Two strictly correlated electrons in a double dot

In the continuous plane, the density ρ is a sum of normalized Gaussians ∝ exp(−a|r − R|²) with centres R on the z axis: weight 1.25 with a = 1 at z = 0 and weight 0.75 with a = 1 at z = 3. At distance d the two electrons repel with 1/d. V is the least mean repulsion of any plan, a joint distribution of their positions with density ρ.

Bounds on V are rounded outwards (lower ones down, upper ones up). Percentages come from the printed numbers.

Let s be the distance from the z axis. Each electron has ⟨z⟩ = 1.125, a variance of 2.61 in z, and ⟨s²⟩ = 0.500. The mean d² is at most 4(2.61 + 0.500), which would need a fixed centre of mass. As 1/d is falling and convex in d², V ≥ 0.283, which misses by 13% of V (in percentages, the best upper bound below stands for V). Independent electrons would repel by 0.835 (uncertified).

Putting them on opposite sides of the axis keeps ρ and maximizes d² = (z − z′)² + (s + s′)², which leaves a transport problem in the half-plane of (z, s). On a mesh, a plan that pairs cells gives an upper bound. A bilinear Kantorovich potential with u(r) + u(r′) ≤ 1/d everywhere gives V ≥ ∫ρu. Both allow for the curvature of 1/d, at most 2/d³, inside the cells, and for the density beyond the mesh.
cells | V ≥ | V ≤ | gap/V | time
18×6 | 0.298 | 0.329 | 9.6% | 0.2 s
30×10 | 0.3188 | 0.3257 | 2.1% | 0.6 s
48×16 | 0.32271 | 0.32471 | 0.62% | 4 s
72×24 | 0.32360 | 0.32439 | 0.24% | 25 s
108×36 | 0.32392 | 0.32426 | 0.10% | 300 s

Moving the dots, with their shapes fixed (72×24 cells):
centres | V ≥ | V ≤
0, 0.75 | 0.5317 | 0.5338
0, 1.5 | 0.4562 | 0.4576
0, 4.5 | 0.2539 | 0.2546

The rest is uncertified, from the finest mesh. For an electron at a given z, the table has the density per unit length, the mean number to its left, its partner's mean position and distance, u on and off the axis, and half the Hartree potential on the axis, which an independent partner would give. Only the potentials' slopes are comparable.
z | per length | number to the left | partner's z | distance | u, s = 0 | u, s = 0.6 | ½v_H
−1 | 0.26 | 0.10 | 1.5 | 2.7 | 0.173 | 0.159 | 0.81
−0.5 | 0.55 | 0.30 | 2.2 | 3.1 | 0.223 | 0.213 | 1.09
0 | 0.71 | 0.63 | 2.7 | 3.2 | 0.268 | 0.256 | 1.24
0.5 | 0.55 | 0.95 | 2.6 | 3.2 | 0.308 | 0.293 | 1.14
1 | 0.27 | 1.15 | −0.9 | 2.5 | 0.298 | 0.262 | 0.92
1.5 | 0.12 | 1.24 | −0.8 | 2.7 | 0.223 | 0.200 | 0.77
2 | 0.17 | 1.31 | −0.6 | 3.0 | 0.160 | 0.145 | 0.77
2.5 | 0.33 | 1.43 | −0.4 | 3.2 | 0.108 | 0.097 | 0.85
3 | 0.42 | 1.62 | −0.1 | 3.3 | 0.061 | 0.052 | 0.88
3.5 | 0.33 | 1.82 | 0.2 | 3.5 | 0.018 | 0.011 | 0.77
4 | 0.16 | 1.94 | 0.5 | 3.6 | −0.022 | −0.028 | 0.59

The plan has a correlation coefficient of −0.57 along the axis and −0.82 across it. Its mean d² is 10.015, against the limit of 12.4, and d has mean 3.1391 and spread 0.40. With 1.24 electrons below z = 1.5, both lie on one side of it with probability 0.24; the least possible is 0.24, and independence gives 0.53.